Bounds on the magnetization curve of the mixed-spin (3/2, 1/2) Heisenberg antiferromagnet on the pendant-spin tungsten carbide net, J = (1, 1/2)

Spins 3/2 (A sites) and 1/2 (B sites) sit on the infinite tungsten carbide net with one extra site hanging from every site. Its 3D cell has four sites (A1, A2, B1, B2), and A2(−1,0,0) is A2 shifted by (−1,0,0) cells. Each cell's eight bonds form two symmetry classes:
class 1, J₁ = 1: A1–A2, A1–A2(−1,0,0), A1–A2(0,1,0), A1–A2(0,0,1), A1–A2(−1,0,1), A1–A2(0,1,1) (making a connected net)
class 2, J₂ = 1/2: A1–B1, A2–B2 (to the pendant sites, making dimers)
H = Σ J Sᵢ·Sⱼ − h Σ Sᶻᵢ counts each bond once, with ħ = 1. Bound the ground-state energy per site e at every h ≥ 0, and the field h* at which all spins become polarized.

Decimal bounds and ranges are rounded outwards (lower ends down, upper ends up). Gaps and the trial energy's size come from the rounded bounds.

Let c₁, c₂ be the mean of ⟨S·S⟩ over each class, and m that of ⟨Sᶻ⟩, which by site letter is m = (1/2)m(A) + (1/2)m(B). Then e = (3/2)c₁ + (1/4)c₂ − hm. A piece with total spin T has Tᶻ ≤ T, so any rising line under its levels, plotted against T, is an operator inequality in Tᶻ. Averaged over the piece's symmetry copies, it holds for these means in any state. S₁, S₂, … are a piece's spins as listed, and a sum of spins shares its letter with its quantum number.

The bond A1–A2 has levels −15/4, −11/4, −3/4, 9/4 at T = 0, 1, 2, 3, so c₁ ≥ max[−15/4, 2m(A) − 15/4, 4m(A) − 19/4, 6m(A) − 27/4].
The bond B1–A1 has levels −5/4, 3/4 at T = 1, 2, so c₂ ≥ max[−5/4, 2m(A) + 2m(B) − 13/4].
(a) On the complete bipartite graph of 2 + 3 sites {A1, A1(0,0,1), A2(0,0,1), A2(−1,0,1), A2(0,1,1)}, K = S₁+S₂, L = S₃+S₄+S₅ and T = K+L give K·L = (1/2)T(T+1) − (1/2)L(L+1) − (1/2)K(K+1). Its lowest level for each T is −27/2, −33/2, −14, −21/2, −6, −1/2, 6, 27/2 at T = 1/2, 3/2, 5/2, 7/2, 9/2, 11/2, 13/2, 15/2, and Tᶻ averages to 5m(A). So
  6c₁ ≥ max[−33/2, (25/2)m(A) − 81/4, (35/2)m(A) − 91/4, (45/2)m(A) − 105/4, (55/2)m(A) − 123/4, (65/2)m(A) − 145/4, (75/2)m(A) − 171/4].
(b) On the two-arm star {A1, B1, A2}, K = S₂+S₃ and T = S₁+K give S₁·K = (1/2)T(T+1) − (1/2)K(K+1) − 15/8. Its lowest level for each T is −9/2, −3, −1/2, 3 at T = 1/2, 3/2, 5/2, 7/2, and Tᶻ averages to 2m(A) + m(B). So
  c₁ + c₂ ≥ max[−9/2, 3m(A) + (3/2)m(B) − 21/4, 5m(A) + (5/2)m(B) − 27/4, 7m(A) + (7/2)m(B) − 37/4].
(c) On the seven-arm star {A1, B1, A2, A2(−1,0,0), A2(0,1,0), A2(0,0,1), A2(−1,0,1), A2(0,1,1)}, K = S₂+…+S₈ and T = S₁+K give S₁·K = (1/2)T(T+1) − (1/2)K(K+1) − 15/8. Its lowest level for each T is −15/4, −21/4, −27/4, −33/4, −39/4, −45/4, −51/4, −57/4, −63/4, −27/4, 13/4, 57/4 at T = 0, 1, 2, 3, 4, 5, 6, 7, 8, 9, 10, 11, and Tᶻ averages to 7m(A) + m(B). So
  6c₁ + c₂ ≥ max[−63/4, 63m(A) + 9m(B) − 351/4, 70m(A) + 10m(B) − 387/4, 77m(A) + 11m(B) − 427/4].

Minimizing e under these, with c₁ ≤ 9/4, c₂ ≤ 3/4, |m(A)| ≤ 3/2 and |m(B)| ≤ 1/2, gives a broken line:
h | optimal c₁, c₂ | optimal m(A), m(B) | e ≥
0 to 161/24 | −1611/644, −477/644 | 135/322, 1/2 | −63/16 − (74/161)h
161/24 to 235/24 | −7/3, −2/3 | 1/2, 1/2 | −11/3 − (1/2)h
235/24 to 95/8 | −7/4, −1/4 | 7/10, 1/2 | −43/16 − (3/5)h
95/8 to 335/24 | −1, 0 | 9/10, 1/2 | −3/2 − (7/10)h
335/24 to 359/24 | −13/24, 1/24 | 1, 1/2 | −77/96 − (3/4)h
359/24 to 409/24 | −1/12, 17/60 | 11/10, 1/2 | −13/240 − (4/5)h
409/24 to 37/2 | 15/28, 13/28 | 17/14, 1/2 | 103/112 − (6/7)h
above 37/2 | 9/4, 3/4 | 3/2, 1/2 | 57/16 − h
As e is concave in h, and its slope is at least −1, only the corners need proof, each by a positive combination of the inequalities. For example:
  h = 0: e = (1/4)(6c₁ + c₂) ≥ −63/16
  h = 335/24: e = (305/48)(−m(B)) + (5/48)(12c₁ − 55m(A)) + (1/8)(2c₁ + 2c₂ − 10m(A) − 5m(B)) ≥ −305/96 − 205/32 − 27/16 = −541/48
  h = 37/2: e = (67/8)(−m(B)) + (5/4)(c₁ − 6m(A)) + (1/8)(2c₁ + 2c₂ − 14m(A) − 7m(B)) ≥ −67/16 − 135/16 − 37/16 = −239/16

Trial states give upper bounds. In the cone state the spins have azimuth 0° at A1, 180° at A2, 180° at B1, 0° at B2 in every cell, and one polar angle θ. So e ≤ −(57/16) sin²θ + (57/16) cos²θ − h cos θ, which is least at cos θ = (4/57)h, up to 1.
State 1 has A1 and B2 down and the rest up: c₁ = −9/4, c₂ = −3/4 and m = 0, so e ≤ −57/16.
State 2 has A1 down and the rest up: c₁ = −9/4, c₂ = 0 and m = 1/4, so e ≤ −27/8 − (1/4)h.
State 3 has all spins up: c₁ = 9/4, c₂ = 3/4 and m = 1, so e ≤ 57/16 − h.

The pieces are added one at a time below. Gaps are relative to 3.562, the size of the trial energy at h = 0. The last column is what the inequalities allow once e is at most the trial energy, before that is rounded.
h | e ≥ from bonds | with (a) | with (b) | with (c) | e ≤ | gap | m over its saturated value
0 | −5.938 | −4.438 | −4.438 | −3.938 | −3.562 (state 1) | 11% | ≤ 0.52
5 | −7.188 | −6.438 | −6.338 | −6.236 | −4.625 (state 2) | 45% | 0.13 to 0.75
10 | −9.438 | −8.838 | −8.688 | −8.688 | −7.071 (cone) | 45% | 0.31 to 0.93
15 | −12.438 | −12.138 | −12.055 | −12.055 | −11.437 (state 3) | 17% | 0.55 to 1.00

Above h = 37/2 the lower bound equals the polarized state's energy, so h* ≤ 37/2. The cone is lower than that state up to h = 57/4. Small tilts εu, with u = −1, 1, 0, 0 on A1, A2, B1, B2, do better. As Σ(uᵢ − uⱼ)² is 24 and 2 by class, they change a cell's energy by ε²/2 times hΣSᵢuᵢ² − ΣJSᵢSⱼ(uᵢ − uⱼ)² = 3h − 219/4, which is negative for h < 73/4. So 18.250 ≤ h* ≤ 18.500.